An SU(N) antiferromagnet on a graph of seven sites and seven bonds

Each site has one of N colours A, B, …, and Pᵢⱼ swaps two sites. Enclose the lowest eigenvalue E₀ of
  (a) H = P₁₂ + P₁₃ + P₂₃ + P₃₄ + P₄₅ + P₄₆ + P₄₇, with N = 3
  (b) H = 3P₁₂ + P₁₃ + P₂₃ + 3P₃₄ + 2P₄₅ + P₄₆ + 2P₄₇, with N = 3
  (c) H = P₁₂ + 3P₁₃ + 3P₂₃ + 4P₃₄ + 4P₄₅ + 4P₄₆ + 4P₄₇, with N = 3
  (d) H = P₁₂ + 2P₁₃ + 2P₂₃ + 4P₃₄ + 2P₄₅ + 2P₄₆ + 2P₄₇, with N = 3

Bounds are rounded outwards (lower ones down, upper ones up). Percentages come from the rounded numbers as printed.

(a) Each swap is ±1, so E₀ ≥ −7. A group of sites is classified by Young diagrams of at most N rows, written by their row lengths. The sum of the swaps of a new site with the group equals the content of the new box, its column minus its row (Jucys and Murphy). Too few colours forbid the lowest contents. Split H into the left sides of
  P₁₃ + P₂₃ + P₃₄ ≥ −2: site 3's box has content at least 1 − N = −2
  P₄₅ + P₄₆ + P₄₇ ≥ −2: site 4's box has content at least −2
  P₁₂ ≥ −1
So E₀ ≥ −5.

For an upper bound, take the antisymmetric states of colours ABC on sites 1, 2 and 3; ABC on sites 4, 5 and 6; A on site 7. A swap is −1 within a group, and between groups its mean is the chance that the two colours agree. So ⟨H⟩ = −1 − 1 − 1 + 1/3 − 1 − 1 + 1/3 = −13/3 ≤ −4.3333.

Hence −5 ≤ E₀ ≤ −4.3333, a gap of 10% of the trial energy's depth below the spectrum's mean (at 7/3). Numerically (uncertified) E₀ ≈ −4.8231, so the upper bound has 73% of the slack.

(b) Each swap is ±1, so E₀ ≥ −13. Split H into the left sides of
  P₁₃ + P₂₃ + P₃₄ ≥ −2: site 3's box has content at least −2
  P₃₄ + P₄₅ + P₄₇ ≥ −2: site 4's box has content at least −2
  P₃₄ + P₄₅ + P₄₆ + P₄₇ ≥ −2: site 4's box has content at least −2
  3P₁₂ ≥ −3
The shared terms add up: 1 + 1 + 1 = 3 for P₃₄; 1 + 1 = 2 for P₄₅, P₄₇. So E₀ ≥ −9.

For an upper bound, take the antisymmetric states of colours ABC on sites 1, 2 and 3; ABC on sites 4, 5 and 7; A on site 6. So ⟨H⟩ = 3·(−1) − 1 − 1 + 3·(1/3) + 2·(−1) + 1/3 + 2·(−1) = −23/3 ≤ −7.6666.

Hence −9 ≤ E₀ ≤ −7.6666, a gap of 11% of the trial energy's depth below the spectrum's mean (at 13/3). Numerically E₀ ≈ −8.8224, so the upper bound has 87% of the slack.

(c) Each swap is ±1, so E₀ ≥ −23. Split H into the left sides of
  3(P₁₃ + P₂₃ + P₃₄) ≥ −6: site 3's box has content at least −2
  3(P₄₅ + P₄₆ + P₄₇) ≥ −6: site 4's box has content at least −2
  P₃₄ + P₄₅ + P₄₆ + P₄₇ ≥ −2: site 4's box has content at least −2
  P₁₂ ≥ −1
Here 3 + 1 = 4 for P₃₄, P₄₅, P₄₆, P₄₇. So E₀ ≥ −15.

For an upper bound, take the antisymmetric states of colours ABC on sites 1, 2 and 3; ABC on sites 4, 5 and 7; A on site 6. So ⟨H⟩ = −1 + 3·(−1) + 3·(−1) + 4·(1/3) + 4·(−1) + 4·(1/3) + 4·(−1) = −37/3 ≤ −12.3333.

Hence −15 ≤ E₀ ≤ −12.3333, a gap of 13% of the trial energy's depth below the spectrum's mean (at 23/3). Numerically E₀ ≈ −14.3879, so the upper bound has 77% of the slack.

(d) Each swap is ±1, so E₀ ≥ −15. Split H into the left sides of
  2(P₁₃ + P₂₃ + P₃₄) ≥ −4: site 3's box has content at least −2
  2(P₃₄ + P₄₅ + P₄₆ + P₄₇) ≥ −4: site 4's box has content at least −2
  P₁₂ ≥ −1
Here 2 + 2 = 4 for P₃₄. So E₀ ≥ −9.

For an upper bound, take the antisymmetric states of colours ABC on sites 1, 2 and 3; ABC on sites 4, 5 and 6; A on site 7. So ⟨H⟩ = −1 + 2·(−1) + 2·(−1) + 4·(1/3) + 2·(−1) + 2·(−1) + 2·(1/3) = −7.

Hence −9 ≤ E₀ ≤ −7, a gap of 17% of the trial energy's depth below the spectrum's mean (at 5). Numerically E₀ ≈ −8.9563, so the upper bound has 98% of the slack.